Gap of an XYZ ferromagnet at its factorizing field on the star lattice 3.12.12

Spins ½ sit on the star lattice 3.12.12 (each site has 2 triangle bonds and 1 linking bond). H sums a term h over the bonds: P + (3/2)Q, where P projects on 2|↑↑⟩ − 3|↓↓⟩ and Q on the singlet. Bound the least nonzero level Δ in the limit of large tori.

All bounds are rounded outwards (lower ones down, upper ones up). The percentage width comes from the printed bounds.

In Pauli matrices, h = 5/8 − (63/104)XX′ − (15/104)YY′ − (1/8)ZZ′ − (5/52)(Z + Z′). The two uniform products of |↑⟩ ± (√6/3)|↓⟩ have zero energy, and overlap by 1/5 per site.

Upper bounds. Call one ground state's spin 0 and the orthogonal spin 1. Then h gives 01 the energy 63/52 and 11 the energy 1/13, with amplitude −15/52 for 01 ↔ 10 and −√6/13 for 01 ↔ 11. Waves of a few flips become orthogonal to both ground states on large tori. One flip spread evenly over all sites costs 3 × 12/13 = 36/13. The normalized uniform waves of one flip, two on triangle bonds and two on linking bonds have the matrix [[36/13,−2√6/13,−2√3/13], [−2√6/13,113/26,0], [−2√3/13,0,64/13]], whose lowest level gives Δ ≤ 2.66. Bloch waves of all configurations within 1, 2, 3 moves of one flip (15, 41, 125 per cell, 0.05 s) give 2.66, 2.63, 2.62, and 86.4% of the best one's weight is on single flips. Allowing up to 5 moves gains nothing in the first 3 digits.

Lower bounds come from H² ≥ γH. In H², products of disjoint bonds are ≥ 0, and adjacent ones obey {h,h′} ≥ −c(h + h′), with c set by the worse parity sector of three spins:
on ↓↑↑, ↑↓↑, ↑↑↓, ↓↓↓: h + h′ = [[55,−39,0,−24], [−39,78,−39,0], [0,−39,55,−24], [−24,0,−24,72]]/52, {h,h′} = [[1248,−2145,2097,−1800], [−2145,3042,−2145,1872], [2097,−2145,1248,−1800], [−1800,1872,−1800,2592]]/2704, c = 0.2969 ≤ 0.297
Also h ≤ h² ≤ (3/2)h. So each bond is left with γ = 1 − 4 × 0.297 ≈ −0.19, which proves nothing.

Knabe's argument squares the star of bonds at each site, which counts each adjacent pair once and each h² twice. The star of 3 has gap ≥ 0.994 (a root of 338x³ − 2366x² + 4851x − 2817). Then each bond is left with γ = 0.994 + 0.994 − 3/2, and Δ ≥ 0.488.
The triangles of bonds have gap 21/13. Square each instead, correct the count of h², and pay c for the adjacent pairs left over. Then the weakest bonds, the linking ones, are left with γ = 1 − 4 × 0.297 ≈ −0.19, which proves nothing.

A semidefinite program instead splits H² − γH, sharing out its nearby products and each P and Q among clusters so that every cluster's operator is ≥ 0:
clusters added | shapes so far | unknown weights | Δ ≥ | seconds
three connected sites | 2 | 6 | 0.788 | 0.02
a site with its neighbours and all their mutual bonds | 3 | 16 | 0.989 | 0.03
all connected sets of 4 | 5 | 28 | 1.00 | 0.07
all connected sets of 5 | 8 | 69 | 1.04 | 0.1
Without the products of disjoint bonds, the last row would give 0.967.

So 1.04 ≤ Δ ≤ 2.62, a width of 60% of the upper bound.